Exact dimer ground states of a spin-(½, ½, 1) chain with one dimer and a lone spin per cell

Each cell n ∈ ℤ has spins aₙ, bₙ and cₙ of lengths ½, ½ and 1 (ħ = 1), in that order. With Tₙ = aₙ + bₙ,

H = D + λV, D = Σₙ 0.5 Tₙ², V = Σₙ [cₙ·Tₙ₊₁ + cₙ·Tₙ + bₙ₊₁·Tₙ].

Singlets on these dimers have energy 0. Bracket the range −λ₋ ≤ λ ≤ λ₊ in which no state is lower.

Bounds are rounded outwards (lower ones down, upper ones up), but values after ≈ are rounded to the nearest. Percentages come from the printed bounds.

If C is a spin, or a sum of spins, outside a dimer of total spin T, and has length at most ℓ, then −r T²/2 ≤ C·T ≤ ℓ T²/2, with r = 1 for ℓ = ½ and ℓ + 1 otherwise, the triplet being the worst case. H ≥ 0 as long as each dimer's term in D pays for its terms in λV.

For λ > 0, the terms of V, grouped by dimer, obey (cₙ₋₁ + cₙ + bₙ₊₁)·Tₙ ≥ −(7/2) Tₙ²/2, so λ₊ ≥ 2/7.

Any state with ⟨λV⟩ < 0 wins once |λ| > ⟨D⟩/|⟨V⟩|. Trial states that gained little or nothing are left out. As a product state that repeats every two cells, couple a₁ with b₁ to a singlet, so that ⟨a₁·b₁⟩ = −3/4; couple c₁ with a₂ to total spin ½, pointing up, so that ⟨c₁·a₂⟩ = −1, ⟨cᶻ₁⟩ = 2/3 and ⟨aᶻ₂⟩ = −1/6; likewise c₂ with b₂, pointing up. Per cell this has ⟨D⟩ = 7/18 and ⟨V⟩ = −10/9, so λ₊ ≤ 7/20 ≈ 0.3500. The best state of a finite run, with singlets and unpolarized lone spins elsewhere, gives λ₊ ≤ 1/3 on c₁…c₂ (total spin 1), 0.3175 on c₁…b₃ (1), 0.3138 on c₁…c₃ (1), 0.3126 on c₁…b₄ (1) and 0.3124 on c₁…c₄ (2). Sharing each term among its copies in a cluster, equally or optimally, gives these lower bounds on λ₊:

best cluster tried of each length | equal shares | optimized | short of 0.3124 by | time
a₁…b₂ | 0.222 | 0.233 | 25% | 0.03 s
a₁…c₂ | 0.215 | 0.286 | 8.5% | 0.05 s
c₁…c₃ | 0.277 | 0.297 | 4.9% | 0.06 s
b₁…c₃ | 0.277 | 0.297 | 4.9% | 0.09 s
c₁…b₄ | 0.241 | 0.3029 | 3.0% | 0.5 s
c₁…c₄ | 0.293 | 0.3057 | 2.1% | 4 s
a₁…b₄ | 0.234 | 0.3045 | 2.5% | 11 s

So 0.3057 ≤ λ₊ ≤ 0.3124. The lower bound comes from the row c₁…c₄, and the upper from the finite run c₁…c₄, by separate certificates that are not printed.

For λ < 0, the terms of −V, grouped by dimer, obey −(cₙ₋₁ + cₙ + bₙ₊₁)·Tₙ ≥ −(5/2) Tₙ²/2, so λ₋ ≥ 2/5.

As a product state that repeats every cell, point a₁, b₁, c₁ up. Per cell this has ⟨D⟩ = 1 and ⟨V⟩ = 5/2, so λ₋ ≤ 2/5. So λ₋ = 2/5 exactly.